Weighted clusters for the mixed-spin (1, 1/2) XY model on the two-sublattice diamond lattice, Δ = 0

Spins 1 (A sites) and 1/2 (B sites) sit on the infinite diamond lattice. Its 3D cell has two sites (A, B), and B(1,0,0) is B shifted by (1,0,0) cells. Each cell's four bonds are equivalent, with J = 1: A–B, A–B(1,0,0), A–B(0,1,0), A–B(0,0,−1).
H = Σ J (SˣᵢSˣⱼ + SʸᵢSʸⱼ + Δ SᶻᵢSᶻⱼ) counts each bond once, with Δ = 0 and ħ = 1. Bound the ground-state energy per site, e.

Bounds are rounded outwards (lower ones down, upper ones up), and the levels in the term-by-term sum down. Gaps and percentages come from the printed numbers.

Let t be the mean of ⟨SˣSˣ + SʸSʸ⟩ over the bonds and z that of ⟨SᶻSᶻ⟩ over the bonds. Then e = 2t. One bond splits by its total Sᶻ, with levels ±√0.5, 0. Term by term, e ≥ −2 × 0.7072 = −1.4144.

Any state bounds e from above. These repeat a unit along the given cell vectors, perhaps with commuting or disjoint gates on top, so that interval arithmetic can evaluate them on the infinite lattice.
optimized unit | repeated by | e ≤
two unentangled spins | (1,0,0) (0,1,0) (0,0,1) | −1 + 10⁻⁶
two spins with 4 commuting gates exp(−iθSᶻSᶻ), one a bond, in local axes | (1,0,0) (0,1,0) (0,0,1) | −1.0494
two 12-site clusters | (2,−1,1) (1,2,1) (1,−1,−2) | −1.0305
two 12-site clusters joined by one 4-site, six 3-site and one 2-site gate | (2,−1,1) (1,2,1) (1,−1,−2) | −1.0458

For Anderson's cluster bound, spread one cell's total couplings, 4 for t and 0 for z, over the matching terms in a cluster, to make an operator W. Averaged over its symmetry copies, ⟨W⟩ = 2e in the ground state, so e ≥ λ/2 for its lowest eigenvalue λ. The weights can be tuned, and other terms added with weights that cancel over equivalent places, since neither changes that average. These are five of 19 clusters tried with tuned weights, each the best trade-off of bound and simplicity in its size range, except III, picked as a weaker contrast:
I, B with three of its four neighbours: B, A(−1,0,0), A(0,−1,0), A(0,0,1)
II, B with its four neighbours: B, A, A(−1,0,0), A(0,−1,0), A(0,0,1)
III, A with its four neighbours: A, B, B(1,0,0), B(0,1,0), B(0,0,−1)
IV, A with its four neighbours and three further sites: A, B, B(1,0,0), B(0,1,0), B(0,0,−1), A(−1,0,0), A(0,−1,0), A(0,0,1)
V, A with its four neighbours and six further sites: A, B, B(1,0,0), B(0,1,0), B(0,0,−1), A(−1,0,0), A(0,−1,0), A(0,0,1), B(−1,0,0), B(0,−1,0), B(0,0,1)

The table has certified lower bounds on e, with the number of free weights in brackets. The gap is from a row's best bound to the best trial state's energy, relative to that energy's magnitude, 1.0494.
cluster | sites | bonds | equal weights | tuned weights | added one- and two-site terms | added three-site terms | gap | seconds
I | 4 | 3 | −1.1548 | none free | none free | none free | 10% | <0.1
II | 5 | 4 | −1.1181 | none free | none free | none free | 6.5% | 0.1
III | 5 | 4 | −1.2248 | none free | none free | none free | 17% | <0.1
IV | 8 | 7 | −1.1397 | −1.1042 (4) | −1.1040 (10) | −1.1040 (21) | 5.2% | 0.8
V | 11 | 10 | −1.1739 | −1.0977 (6) | −1.0906 (20) | not run | 3.9% | 5
On V, tuned weights close 61% of the gap from −1.1739 and added one- and two-site terms 5.7%. The 4 sites of I beat the 5 of III by 0.07.

Number the sites of IV from 1 to 8. Each row's terms share its weight evenly.
for | terms | equal weight | mean in a ground state of that W | tuned weight
t | 1–2 | 4/7 | −0.467 | 2.71
t | 1–3, 1–4, 1–5 | 12/7 | −0.608 | 0.24
t | 2–6, 2–7, 2–8 | 12/7 | −0.566 | 1.05
z | 1–2 | 0 | −0.040 | −1.91
z | 1–3, 1–4, 1–5 | 0 | −0.126 | 0.56
z | 2–6, 2–7, 2–8 | 0 | −0.068 | 1.35
Equal weights let t be −0.608 on 1–3 but −0.467 on the equivalent 1–2. Tuning gives these two terms the weights 0.080 and 2.7, and both means become −0.552 in a mixture of the tuned W's lowest states. For total Sᶻ = 0, 1, 2, 3, 4, W's lowest levels are −2.2082, −2.2082, −2.2060, −2.1942, −1.9864, and no other sector goes below the least of them. With these rounded weights, interval Cholesky factorization proves W ≥ −2.2083, so e ≥ −1.1042.

The best lower bound is the table's entry for V with added one- and two-site terms, whose certificate isn't printed. So −1.0906 ≤ e ≤ −1.0494, which is 0.0494 to 0.0906 below the unentangled state's −1. Quantum Monte Carlo on 1024 sites at temperature 1/20 gives an uncertified −1.0554 ± 0.0004, 85% of the way from the lower bound to the upper.
uncertified mean | optimum of cluster V | best trial state | difference × coefficient in e
t | −0.5453 | −0.5248 | 0.0410
z | −0.0583 | −0.0480 | 0.0000
The last column adds up to 0.0410, which differs from cluster V's gap of 0.0412 owing to rounding.

Retuning cluster IV, without added terms, at other values of Δ gives these bounds, beside its uncertified means:
Δ | e ≥ | t | z
−0.6 | −1.0383 | −0.55 | −0.05
−0.4 | −1.0589 | −0.55 | −0.05
−0.2 | −1.0808 | −0.55 | −0.06
0.2 | −1.1291 | −0.55 | −0.06
0.4 | −1.1558 | −0.55 | −0.07
0.8 | −1.2159 | −0.54 | −0.08
Used as a trial state at another Δ, the original ground state has energy e + (2z)(Δ), which can't be below that row's bound. Since e ≤ −1.0494, Δ = 0.8 gives z ≥ (−1.2159 + 1.0494)/1.6 ≥ −0.105 and Δ = −0.6 gives z ≤ (−1.0383 + 1.0494)/(−1.2) ≤ −0.009.